A one-dimensional cluster A₃B with contact forces

The real line holds three bosons A of mass 1 and a fixed centre B. H = Σpᵢ²/2mᵢ + Σgᵢⱼδ(xᵢ − xⱼ) over six pairs (ħ = 1), where g(AA) = −3 and g(AB) = −4. Is A₃B stable, and where is the bottom E of its spectrum?

Decimal bounds, including those on the margin of stability, are rounded outwards (lower ones down, upper ones up). Percentages come from the printed bounds.

A pair of reduced mass μ has the cusp exp(−κ|x|), with κ = −μg: κ(AA) = 3 × 1/2 = 3/2 and κ(AB) = 4 × 1 = 4. So A₂ is bound at −½ × 3/2 × 3 = −9/4 and AB is bound at −½ × 4 × 4 = −8.

Share each particle's kinetic energy equally among its attractive pairs (three for A), which then have reduced masses μ(AA) = 3/2 and μ(AB) = 3. That gives E ≥ −Σμg²/2 = −369/4 = −92.2500.

Barta: E is at least the least Hψ/ψ of any positive ψ. The product ψ of the six cusps cancels every δ, and decays in each gap at the rate a = Σκ of the pairs spanning it. With vᵢ = −∂ᵢ ln ψ/mᵢ, the two orderings up to reflection have
ordering | a | v | Hψ/ψ = −Σ½mv² | probability
AAAB | 7, 11, 12 | −7, −4, −1, 0 | −49/2 − 8 − 1/2 = −33 | 7/19
AABA | 7, 11, 7 | −7, −4, 0, 7 | −49/2 − 8 − 49/2 = −57 | 12/19
The least value, in AABA, proves E ≥ −57. The probabilities go as 1/Πa, and averaging gives E ≤ −915/19 ≤ −48.1578.

The v need not be a gradient. Squaring ∂ᵢ + mᵢvᵢ proves E ≥ −max Σ½mv² whenever the separation speeds of two neighbours, before and after their exchange, add up to at least −2g: 6 for AA and 8 for AB. The centre B keeps v = 0. The optimum rounds to this, with v reversed and negated in mirror images.
ordering | v | Σ½mv²
AAAB | −8.19, −5.19, −2.19, 0 | 49.40415
AABA | −7, −4, 0, 5.81 | 49.37805
In AABA, for instance, AA has 2 × 3 = 6, AB has 4 + 4 = 8 with ABAA and BA has 5.81 + 2.19 = 8 with AAAB. Hence E ≥ −49.40415.

For an upper bound, let the rate in a gap depend freely on the two groups that it separates: a = 6.8 for A–A₂B, 13.4 for B–A₃ and 11.2 for A₂–AB.
ordering | probability | v | Σ½mv² | contacts Σga
AAAB | 0.3366 | −6.8, −4.4, −2.2, 0 | 35.22 | −20.4 − 33.6 − 53.6 = −107.6
AABA | 0.6634 | −6.8, −4.4, 0, 6.8 | 55.92 | −20.4 − 44.8 − 27.2 = −92.4
The unrounded entries give E ≤ −48.5651, and sums of 3, 8 and 24 such functions, with identical particles told apart and then symmetrized, give −48.8063, −48.9289 and −48.9729 (1.2 s).

Against E ≤ −48.9729, relative gaps are 88% for shared kinetic energy, 16% for Barta and 0.84% for the unrounded v, whose bound is −49.3852 (8 ms). Uncertified, the optimum's multipliers (and the trial state) give probability 0.728 (0.696) to AABA and 0.272 (0.304) to AAAB, while ⟨δ⟩ is 3.65 (3.58) for AA and 5.49 (5.48) for AB.

The same bound on the fragments gives thresholds of at least −23.7016 for A + A₂B, −41/4 for A₂ + AB and −9 for B + A₃. So A₃B is stable, by at least 25.2713, or about 52% of |E|.